Weighted clusters for the spin-1/2 J–Q model on the pendant-spin NiAs net, J = (1, 1, 1), Q = 5

Spins 1/2 sit on the infinite NiAs net with one extra site hanging from every site. Its 3D cell has eight sites (A1, A2, B1, B2, C1, C2, D1, D2), and B1(−1,0,0) is B1 shifted by (−1,0,0) cells. Each cell's 16 bonds form three symmetry classes:
class 1, J₁ = 1: A1–B1, A1–B1(−1,0,0), A1–B1(0,1,0), A1–B2, A1–B2(1,0,0), A1–B2(0,−1,0), A2–B1, A2–B1(−1,0,0), A2–B1(0,1,0), A2–B2(0,0,1), A2–B2(1,0,1), A2–B2(0,−1,1) (making a connected net)
class 2, J₂ = 1: A1–C2, A2–C1 (to the pendant sites, making dimers)
class 3, J₃ = 1: B1–D2, B2–D1 (to the pendant sites, making dimers)
H = Σ J Sᵢ·Sⱼ − Q Σ R counts each bond once, with Q = 5 and ħ = 1. Each cell has a term R on the rings A1–B1(−1,0,0)–A2–B1, A1–B1(−1,0,0)–A2–B1(0,1,0), A1–B1–A2–B1(0,1,0), A1–B2(0,−1,0)–A2(0,0,−1)–B2, A1–B2(0,−1,0)–A2(0,0,−1)–B2(1,0,0) and A1–B2–A2(0,0,−1)–B2(1,0,0). On a ring 1–2–3–4, R = Π₁₂Π₃₄ + Π₁₄Π₂₃, with the singlet projector Πᵢⱼ = 1/4 − Sᵢ·Sⱼ. Bound the ground-state energy per site, e.

Bounds are rounded outwards (lower ones down, upper ones up). Unless stated otherwise, gaps and percentages come from the printed numbers.

Let c₁, c₂, c₃ be the means of ⟨S·S⟩ over each class and r that of ⟨R⟩ over the rings. Then e = 1.5 c₁ + 0.25 c₂ + 0.25 c₃ − 3.75 r. One bond has S·S = −3/4, 1/4 at total spin 0, 1, with levels −0.75, 0.25. R lies between 0 and 3/2. Term by term, e ≥ −2 × 0.75 − (3/4) × 7.5 = −7.1250.

Any state bounds e from above. These repeat a unit along the given cell vectors, perhaps with commuting or disjoint gates on top, so that interval arithmetic can evaluate them on the infinite lattice.
optimized unit | repeated by | e ≤
eight unentangled spins | (1,0,0) (0,1,0) (0,0,1) | −2.375 + 10⁻⁶
one 16-site and eight 1-site clusters | (2,1,0) (1,2,0) (0,0,1) | −2.6305
one 16-site and eight 1-site clusters joined by three 4-site gates | (2,1,0) (1,2,0) (0,0,1) | −2.8019

For Anderson's cluster bound, spread one cell's total couplings, 12 for c₁, 2 for c₂, 2 for c₃ and −30 for r, over the matching terms in a cluster, to make an operator W. Averaged over its symmetry copies, ⟨W⟩ = 8e in the ground state, so e ≥ λ/8 for its lowest eigenvalue λ. The weights can be tuned, and other terms added with weights that cancel over equivalent places, since neither changes that average. These are five of 27 clusters tried with tuned weights, each the best trade-off of bound and simplicity in its size range, except IV, picked as a weaker contrast:
I, a class-1 bond with seven of its twelve neighbours: A1, B1, A2, C2, D2, B1(−1,0,0), B1(0,1,0), B2(1,0,0), B2(0,−1,0)
II, A1 with its seven neighbours and three further sites: A1, B1, B2, B1(−1,0,0), B1(0,1,0), C2, B2(1,0,0), B2(0,−1,0), A2(0,0,−1), A2, D1
III, a class-1 bond with ten of its twelve neighbours and one further site: A1, B1, A2, C2, D2, B1(−1,0,0), B1(0,1,0), B2(1,0,0), B2(0,−1,0), B2, A1(1,0,0), A1(0,−1,0), A2(0,0,−1)
IV, a class-1 square with nine of its 19 neighbours: A1, B1, A2, B1(−1,0,0), B1(0,1,0), C1, C2, D2, D2(−1,0,0), A1(0,−1,0), A2(0,−1,0), A1(−1,−1,0), A2(−1,−1,0)
V, A1 with its seven neighbours and eight further sites: A1, C2, B1, B2, B1(−1,0,0), B1(0,1,0), B2(1,0,0), B2(0,−1,0), A2, A2(0,0,−1), D1, D2, D1(1,0,0), D1(0,−1,0), D2(−1,0,0), D2(0,1,0)

The table has certified lower bounds on e, with the number of free weights in brackets. The gap is from a row's best bound to the best trial state's energy, relative to 2.3332, that state's depth below the infinite-temperature energy −0.46875.
cluster | sites | bonds by class | equal weights | tuned weights | added pair terms | added four-site terms | gap | seconds
I | 9 | 8+1+1 | −4.3620 | −3.6001 (5) | −3.5898 (11) | −3.5739 (70) | 33% | 1
II | 11 | 12+1+1 | −3.8038 | −3.3503 (10) | −3.3391 (25) | not run | 23% | 0.8
III | 13 | 16+1+1 | −3.7767 | −3.3414 (12) | −3.3285 (32) | not run | 23% | 6
IV | 13 | 10+2+2 | −4.3179 | −3.8032 (3) | −3.7521 (10) | not run | 41% | 0.9
V | 16 | 12+1+6 | −3.7799 | −3.3329 (1) | −3.3321 (2) | not run | 23% | 25
On III, tuned weights close 45% of the gap from −3.7767 and added pair terms 1.3%. The 11 sites of II beat the 13 of IV by 0.413.

Number the sites of III from 1 to 13. Each row's terms share its weight evenly.
for | terms | equal weight | mean in a ground state of that W | tuned weight
c₁ | 1–2 | 0.75 | −0.307 | 8.1
c₁ | 1–6, 1–7 | 1.5 | −0.310 | 13.5
c₁ | 1–8, 1–9 | 1.5 | −0.315 | 14.2
c₁ | 1–10 | 0.75 | −0.315 | 7.1
c₁ | 2–3 | 0.75 | −0.362 | −4.9
c₁ | 2–11, 2–12 | 1.5 | −0.290 | 2.5
c₁ | 3–6, 3–7 | 1.5 | −0.440 | −12.2
c₁ | 8–11, 9–12 | 1.5 | −0.340 | 0.3
c₁ | 8–13, 9–13 | 1.5 | −0.409 | −11.1
c₁ | 10–13 | 0.75 | −0.430 | −5.5
c₂ | 1–4 | 2 | −0.174 | 2
c₃ | 2–5 | 2 | −0.397 | 2
r | 1–2–3–7, 1–6–3–2 | −10 | 0.796 | −10.4
r | 1–6–3–7 | −5 | 0.874 | −5.1
r | 1–9–13–8 | −5 | 0.822 | −4.8
r | 1–9–13–10, 1–10–13–8 | −10 | 0.841 | −9.7
Equal weights let r be 0.796 on 1–2–3–7 but 0.874 on the equivalent 1–6–3–7. Tuning gives these two terms the weights −5.2 and −5.1, and both means become 0.725 in a mixture of the tuned W's lowest states. For total Sᶻ = 1/2, 3/2, 5/2, 7/2, 9/2, W's lowest levels are −26.7327, −26.7311, −26.4214, −25.8592, −24.8344, and no other sector goes below the least of them. With these rounded weights, interval Cholesky factorization proves W ≥ −26.7328, so e ≥ −3.3416. The table's −3.3414 comes from a separate certificate, with the weights tuned to seven decimals.

That optimum still tells apart operators that the lattice makes equivalent. Added terms equalize the sets (a), (b) and (c) in turn, each the best of up to four tried, using eight of the 20 further free weights.
set | added terms | mean just before its turn | weight
(a) | S·S on 1–5 | 0.234 | −1.2
(a) | S·S on 3–5 | 0.222 | −0.7
(a) | S·S on 5–11, 5–12 | 0.249 | 1.9
(b) | S·S on 2–13 | −0.187 | 0.8
(b) | S·S on 3–8, 3–9 | −0.237 | −0.5
(b) | S·S on 3–10 | −0.240 | −0.2
(b) | S·S on 6–13, 7–13 | −0.214 | −0.1
(c) | S·S on 2–6, 2–7 | 0.245 | −13
(c) | S·S on 6–7 | 0.250 | 6.7
(c) | S·S on 8–9 | 0.250 | 2.2
(c) | S·S on 8–10, 9–10 | 0.250 | 4.1
The 16 earlier weights are now 8, 13.4, 14.1, 6.9, −4.6, 3.6, −12.3, 0.1, −11.5, −5.7, 2, 2, −10.4, −5, −4.9, −9.7. With this rounding, W ≥ −26.6669, so e ≥ −3.3334, a gain of 0.0082. With unrounded weights, the three steps bring 39.5%, 24.6% and 35.9% of the gain. The table's −3.3285 comes from a separate certificate, with all 32 free weights tuned to seven decimals.

The best lower bound is the table's entry for III with added pair terms, whose certificate isn't printed. So −3.3285 ≤ e ≤ −2.8019, which is 0.4269 to 0.9535 below the unentangled state's −2.375.
uncertified mean | optimum of cluster III | best trial state | difference × coefficient in e
c₁ | −0.3246 | −0.2861 | 0.0578
c₂ | −0.1713 | −0.2284 | −0.0143
c₃ | −0.3258 | −0.2290 | 0.0242
r | 0.7246 | 0.6023 | 0.4586
The last column adds up to 0.5263, which differs from cluster III's gap of 0.5266 owing to rounding.

Retuning cluster III, without added terms, at other values of Q gives these bounds, beside its uncertified means:
Q | e ≥ | c₁ | c₂ | c₃ | r
2 | −1.7166 | −0.33 | −0.21 | −0.40 | 0.72
3 | −2.2563 | −0.32 | −0.19 | −0.39 | 0.72
4 | −2.7983 | −0.32 | −0.18 | −0.38 | 0.72
6 | −3.8852 | −0.32 | −0.17 | −0.37 | 0.73
7 | −4.4295 | −0.32 | −0.17 | −0.37 | 0.73
9 | −5.5188 | −0.32 | −0.16 | −0.36 | 0.73
Used as a trial state at another Q, the original ground state has energy e + (−0.75 r)(Q − 5), which can't be below that row's bound. Since e ≤ −2.8019, Q = 9 gives r ≤ (−5.5188 + 2.8019)/(−3) ≤ 0.906 and Q = 2 gives r ≥ (−1.7166 + 2.8019)/2.25 ≥ 0.482.